Bound states of a tree with six attractive vertices and two leads

The wires are AB, CD, CF, FH, GI, HK, JM of length 1; AC, BE, EG, GJ, KL of length 2. Half-infinite leads start at A and C. A continuous ψ has the energy ∫ψ′² + Σαψ(vertex)², with α = −1 at A, C and H; α = −1/2 at F, G and I; α = 0 at D and M; α = 1 at K; α = 2 at L; α = 3 at B, E and J. Count the levels λ = −κ² below the continuum, and bound them.

Bounds on λ and κ are rounded outwards (lower ones down, upper ones up), and for the supersolution κ coth κℓ is rounded down and κ/sinh κℓ up. Percentages and factors come from the printed bounds, and are rounded up.

For given vertex values, named after the vertices, the least energy is approached with ψ linear on the wires and nearly constant on the leads:

A²/2 + 9B²/2 + 3C²/2 + D² + 4E² + 3F²/2 + 3G²/2 + H² + I²/2 + 9J²/2 + 5K²/2 + 5L²/2 + M² − 2AB − AC − BE − 2CD − 2CF − EG − 2FH − 2GI − GJ − 2HK − 2JM − KL
= (D − C)² + (1/2)(I − 2G)² + (5/2)(L − K/5)² + (12/5)(K − 5H/12)² + (7/12)(H − 12F/7)² − (3/14)(F + 14C/3)² + (31/6)(C − 3A/31)² + (14/31)(A − 31B/14)² + (16/7)(B − 7E/32)² + (249/64)(E − 32G/249)² − (281/498)(G + 249J/281)² + (1389/281)(J − 281M/1389)² + (1108/1389)M².

With two negative squares, there are exactly two negative levels.

Cutting every wire at its midpoint lowers all levels, and forcing ψ = 0 at a vertex's neighbours raises the lowest. Either way, each attractive vertex is left at the centre of a star, whose κ solves one equation.

vertex | cut star | pinned star
A | κ[1 + tanh(κ/2) + tanh(κ)] = 1, κ ≤ 0.562 | unbound: Σ1/ℓ = 3/2 ≥ 1
C | κ[1 + 2 tanh(κ/2) + tanh(κ)] = 1, κ ≤ 0.509 | unbound: Σ1/ℓ = 5/2 ≥ 1
F | κ[2 tanh(κ/2)] = 1/2, κ ≤ 0.723 | unbound: Σ1/ℓ = 2 ≥ 1/2
G | κ[tanh(κ/2) + 2 tanh(κ)] = 1/2, κ ≤ 0.461 | unbound: Σ1/ℓ = 2 ≥ 1/2
H | κ[2 tanh(κ/2)] = 1, κ ≤ 1.044 | unbound: Σ1/ℓ = 2 ≥ 1
I | κ[tanh(κ/2)] = 1/2, κ ≤ 1.044 | unbound: Σ1/ℓ = 1 ≥ 1/2

So λ₁ ≥ −1.09. No pinned star binds, though the network does.

For given vertex values, the least energy plus κ²∫ψ² is a quadratic form. Its matrix Q has the diagonal α + κ×(leads) + Σκ coth κℓ and the off-diagonals −κ/sinh κℓ. At κ = 0.55, (κ coth κℓ, κ/sinh κℓ) is (1.098, 0.952) for ℓ = 1; (0.687, 0.412) for ℓ = 2. Rounded down and applied to (23, 5, 61, 53, 1, 92, 3, 102, 5, 1, 36, 6, 1), Q gives

A: 1.335×23 − 0.952×5 − 0.412×61 = 0.813
B: 4.785×5 − 0.952×23 − 0.412×1 = 1.617
C: 2.433×61 − 0.412×23 − 0.952×(53 + 92) = 0.897
D: 1.098×53 − 0.952×61 = 0.122
E: 4.374×1 − 0.412×(5 + 3) = 1.078
F: 1.696×92 − 0.952×(61 + 102) = 0.856
G: 1.972×3 − 0.412×(1 + 1) − 0.952×5 = 0.332
H: 1.196×102 − 0.952×(92 + 36) = 0.136
I: 0.598×5 − 0.952×3 = 0.134
J: 4.785×1 − 0.412×3 − 0.952×1 = 2.597
K: 2.785×36 − 0.952×102 − 0.412×6 = 0.684
L: 2.687×6 − 0.412×36 = 1.29
M: 1.098×1 − 0.952×1 = 0.146

Such a positive vector with no negative row (a supersolution) makes Q positive semidefinite, so λ₁ ≥ −0.3025. In general Q has one negative pivot for each level below −κ². Take the pivots from A to M.

At κ = 0.542 they are 1.32, 4.09, 2.26, 0.695, 4.32, 1.06, 1.92, 0.336, 0.123, 4.35, 0.077, 0.469, 0.887, and at 0.541 the negative one is L's −0.64, so −0.2938 ≤ λ₁ ≤ −0.2926.
At κ = 0.423 they are 1.10, 3.81, 1.93, 0.571, 4.17, 0.714, 1.74, −0.202, 0.017, 0.970, 7.27, 2.59, 0.079, and at 0.422 the negative ones are H's −0.21 and M's −0.18, so −0.17893 ≤ λ₂ ≤ −0.17808.

Against those upper bounds, κ² of the deepest cut stars overstates the binding energies by at most a factor of 3.8 and a factor of 6.2, and the supersolution, with κ set just above the numerical ground state's, overstates the first by at most 3.4%.